Seven quantum particles joined as a network of 15 bonds: bounds from springs

Seven distinguishable particles of mass 1 move in the three-dimensional continuum at zero total momentum. They are bonded along 12, 13, 14, 15, 16, 17, 26, 27, 35, 36, 37, 45, 46, 47, 57, and H = Σpᵢ²/2mᵢ + Σ_bonds v(r), with ħ = 1. Bound the ground-state energy E for v = −1/r and v = r.

Bounds are rounded outwards (lower ones down, upper ones up), and the constants in their formulas in the safe direction. Percentages come from the printed numbers.

If the kinetic energy is at least Σap², with each p conjugate to its bond, then E is at least the sum of the lowest levels e(a) of ap² + v. The naive split divides each particle's 1/2m equally among its bonds. Any springs kr²/2 on the bonds give a split that wastes nothing: if their ground state has ⟨r²⟩ = (3/2)D on a bond, then a = kD²/2 and p = Σₗ⟨rₗ·r⟩pₗ/⟨r²⟩ (optimized Hall–Post). In the tables D, a and e are rounded down in turn, and sums count each bond of a row. For k = 1 the normal modes' z = ω² solve (z − 4)²(z − 7)(z³ − 15z² + 71z − 103) = 0, and are 2.79, 4, 4, 5.54, 6.68, 7, so Σω = ΣD ≈ 13.25.
bonds | naive a | D | a
12 | 1/12 + 1/6 = 1/4 | 0.907606 | 0.411874
13, 14 | 1/12 + 1/8 = 5/24 | 0.838659 | 0.351674
15 | 1/12 + 1/8 = 5/24 | 0.841816 | 0.354327
16 | 1/12 + 1/8 = 5/24 | 0.838659 | 0.351674
17 | 1/12 + 1/10 = 11/60 | 0.791441 | 0.313189
26 | 1/6 + 1/8 = 7/24 | 0.971354 | 0.471764
27 | 1/6 + 1/10 = 4/15 | 0.945865 | 0.447330
35, 45 | 1/8 + 1/8 = 1/4 | 0.908722 | 0.412887
36, 46 | 1/8 + 1/8 = 1/4 | 0.924136 | 0.427013
37, 47 | 1/8 + 1/10 = 9/40 | 0.873760 | 0.381728
57 | 1/8 + 1/10 = 9/40 | 0.864661 | 0.373819

For v = −1/r, scaling gives e(a) = −0.25/a. The best springs obey k ∝ 1/D^(3/2), solved by iteration (0.05 s) and rounded.
bond | naive e | e at k = 1 | tuned k | D | a | e
12 | −1.0000 | −0.6070 | 0.7 | 1.0729 | 0.4028 | −0.6207
13 (×2) | −1.2000 | −0.7109 | 0.89 | 0.9156 | 0.3730 | −0.6703
15 | −1.2000 | −0.7056 | 0.9 | 0.9116 | 0.3739 | −0.6687
16 | −1.2000 | −0.7109 | 0.85 | 0.9460 | 0.3803 | −0.6574
17 | −1.3637 | −0.7983 | 1 | 0.8485 | 0.3599 | −0.6947
26 | −0.8572 | −0.5300 | 0.6 | 1.1915 | 0.4259 | −0.5870
27 | −0.9375 | −0.5589 | 0.65 | 1.1285 | 0.4138 | −0.6042
35 (×2) | −1.0000 | −0.6055 | 0.76 | 1.0168 | 0.3928 | −0.6365
36 (×2) | −1.0000 | −0.5855 | 0.71 | 1.0668 | 0.4040 | −0.6189
37 (×2) | −1.1112 | −0.6550 | 0.82 | 0.9679 | 0.3841 | −0.6509
57 | −1.1112 | −0.6688 | 0.84 | 0.9502 | 0.3792 | −0.6593
Summing over bonds gives E ≥ −16.2920 (naive), −9.6933 (k = 1) and −9.6452 (tuned k). Parabolas α + 0.237 kr²/2 that touch v lie above it, so envelope theory gives Σα + (3/2)Σω ≤ −12.8649 + 17.6231 × √0.237, and E ≤ −4.2855. A Gaussian with variances sD has ⟨H⟩ ≤ 4.4058/s − 12.010/√s, so E ≤ −8.1846 at s = 0.538. Write it as exp(−ρ²/4s). Any function of this hyperradius ρ sees at most −0.97907∇² − 48.796/ρ in 18 dimensions, the operator that reproduces those terms, so E ≤ −8.4150.
Thus −9.6452 ≤ E ≤ −8.4150. Relative to the best upper bound, the three splits fall short by 94%, 15% and 15%, and the envelope misses by 49%. Tuning the springs closes 4% of the gap left at k = 1.

For v = r, scaling gives e(a) ≥ 2.3381 a^(1/3). The best springs obey k ∝ 1/√D, solved by iteration (0.06 s) and rounded.
bond | naive e | e at k = 1 | tuned k | D | a | e
12 | 1.472 | 1.73960 | 0.92 | 0.943724 | 0.409682 | 1.73651
13 (×2) | 1.386 | 1.65035 | 0.97 | 0.857631 | 0.356732 | 1.65822
15 | 1.386 | 1.65449 | 0.97 | 0.860177 | 0.358853 | 1.66150
16 | 1.386 | 1.65035 | 0.97 | 0.862156 | 0.360506 | 1.66405
17 | 1.328 | 1.58781 | 1 | 0.806110 | 0.324906 | 1.60736
26 | 1.550 | 1.82013 | 0.89 | 1.018784 | 0.461874 | 1.80733
27 | 1.504 | 1.78815 | 0.9 | 0.987181 | 0.438536 | 1.77636
35 (×2) | 1.472 | 1.74103 | 0.93 | 0.936379 | 0.407714 | 1.73373
36 (×2) | 1.472 | 1.76066 | 0.92 | 0.957077 | 0.421358 | 1.75285
37 (×2) | 1.422 | 1.69608 | 0.95 | 0.897477 | 0.382595 | 1.69736
57 | 1.422 | 1.68429 | 0.95 | 0.887526 | 0.374158 | 1.68479
Summing over bonds gives E ≥ 21.552 (naive), 25.62106 (k = 1) and 25.62222 (tuned k). Parabolas α + 0.88 kr²/2 that touch v lie above it, so envelope theory gives Σα + (3/2)Σω ≤ 9.050 + 19.283 × √0.88, and E ≤ 27.140. A Gaussian with variances sD has ⟨H⟩ ≤ 4.8207/s + 22.835 √s, so E ≤ 25.697 at s = 0.563. Functions of its hyperradius see at most −1.0713∇² + 5.4575 ρ in 18 dimensions, so E ≤ 25.681.
Thus 25.62222 ≤ E ≤ 25.681. Relative to the best upper bound, the three splits fall short by 16%, 0.23% and 0.23%, and the envelope misses by 5.7%. Tuning the springs closes 2% of the gap left at k = 1.